Bosons with attraction between neighbours on the dimerized chain at filling 1/2

Each site of the infinite dimerized chain (odd and even bonds alternate) holds any number of bosons, n = b†b. A site has 1 odd bond and 1 even bond.
H = −Σ_odd K_ij − ¼ Σ_even K_ij − (1/3) Σ_odd n_i n_j − (1/12) Σ_even n_i n_j + Σ u_i, with K_ij = b_i†b_j + h.c. and u = ¾n(n − 1).
Bound e, the lowest energy per site at mean density ⟨n⟩ = 1/2.

Bounds and percentage ranges are rounded outwards (lower ends down, upper ends up), and the tail's coefficients down. Gaps and other percentages come from the printed numbers.

Anderson's bound writes H as a sum of overlapping cluster Hamiltonians h, each at least its lowest level. A chemical potential handles the density: replacing u by v = u + n shifts e by 0.5. Each h conserves N = Σ n, so small N can be diagonalized (levels at or near the minimum are rounded down, to certified floors). For the tail of large N, h is bounded by a sum of one-site floors, since ±K_ij ≤ n_i + n_j, and 2n_i n_j ≤ n_i² + n_j².
An odd bond has h = −K₁₂ − (1/3)n₁n₂ + 0.8(v₁ + v₂). On |1, 1⟩, |2, 0⟩ (symmetrized) it is [19/15, −2; −2, 2.8]. For N = 0…3 the lowest levels are 0, −0.20001, −0.1086, 0.3978. For whole n the floor is (13/30)n² − 0.8n ≥ 0.6n − 16/15 on each end, so h ≥ 0.6N − 32/15, which is at least 0.26666 from N = 4 on.
An even bond has 1/4 times the h of an odd bond.
So e ≥ −0.5 + 1/2 × (−0.20001) + 1/2 × (−0.05001) ≥ −0.6251.

For the star of bonds around a site, let h be 0.52u + 0.52n at the centre, plus 0.33u + 0.43n − 0.5K − (1/6)n n_centre for its odd neighbour, plus 0.15u + 0.09n − 0.125K − (1/24)n n_centre for its even neighbour. For N = 0…5 the lowest levels are 0, −0.07296, −0.0725, 0.0067, 0.1884, 0.4647. For whole n the floor is 0.28583n² − 0.495n ≥ 0.3n − 0.50917 on the centre, 0.16416n² − 0.3175n ≥ 0.3n − 0.57836 on one tip and (11/120)n² − 0.1475n ≥ 0.3n − 317/600 on one tip, so h ≥ 0.3N − 1.6159, which is at least 0.1841 from N = 6 on. The stars add up to H with u replaced by u + 1.04n, so e ≥ −0.52 − 0.07296 ≥ −0.5930.

Trial states bound e from above. The best Gutzwiller product of one-site states that was found has probabilities P(0), P(1), … ≈ 0.555, 0.393, 0.050, 0.002, <0.001, … with |⟨b⟩| = 0.68. From its unrounded amplitudes, on-site energy 0.08563, neighbours' interaction −0.05208 and hopping −0.58525 give e ≤ −0.5517. Products of clusters of 2 sites, holding all the odd bonds, give −0.5666. Matrix-product states of bond dimension 2, 4, 8 and 12 give −0.5728, −0.5750, −0.5752 and −0.5753.

In the table, a cluster's bonds first have equal weights within a class, each with its share of its ends. Then each u, n, K_ij and n_i n_j gets its own weight. The chemical potential is optimized for every entry. Sectors up to the listed N are certified one by one, on symmetric states, which hold the lowest level by Perron–Frobenius. An asterisk means that the tail's floor is reached, so a higher N could do better. Gaps from the reweighted bounds to −0.5753 are relative to T = 0.592, the size of the hopping energy in the matrix-product state.
clusters | sites | N ≤ | states in the largest sector | e ≥ (equal) | e ≥ (reweighted) | gap | seconds
bonds | 2, 2 | 24 | 13 | −0.6251 | −0.6251 | 8.4% | 0.1
stars | 3 | 7 | 36 | −0.5936 | −0.5927 | 2.9% | 0.07
4 consecutive sites | 4, 4 | 8 | 85 | −0.5933 | −0.5909 | 2.6% | 0.2
5 consecutive sites | 5 | 10 | 1001 | −0.5853 | −0.5833 | 1.4% | 0.6
6 consecutive sites | 6, 6 | 15 | 7752 | −0.5858 | −0.5826* | 1.2% | 4
7 consecutive sites | 7 | 14 | 38760 | −0.5823 | −0.5801* | 0.81% | 18

For the 7 consecutive sites, leaving the weights of n, of u or of the bonds unoptimized gives −0.5801, −0.5802 or −0.5814. With all weights free, also making equivalent sites agree on every P(n) up to n = 4 is inconclusive, as that search ended with a weaker bound. Thus −0.5801 ≤ e ≤ −0.5753, and the Gutzwiller bound is too high by 3.9% to 4.8% of T.

With the hopping scaled by s, using reweighted 5 consecutive sites:
s | e ≥ | Gutzwiller e ≤ | its largest |⟨b⟩|
1/4 | −0.1533 | −0.1471 | 0.60
1/2 | −0.2904 | −0.2701 | 0.65
3/4 | −0.4351 | −0.4075 | 0.67
5/4 | −0.7337 | −0.6995 | 0.69
3/2 | −0.8854 | −0.8494 | 0.69
2 | −1.1915 | −1.1531 | 0.70
As e is concave in s, the true hopping energy at s = 1 is at least (−1.1915 + 0.5753)/1 = −0.6162 and at most (−0.5753 + 0.2904)/0.5 = −0.5698.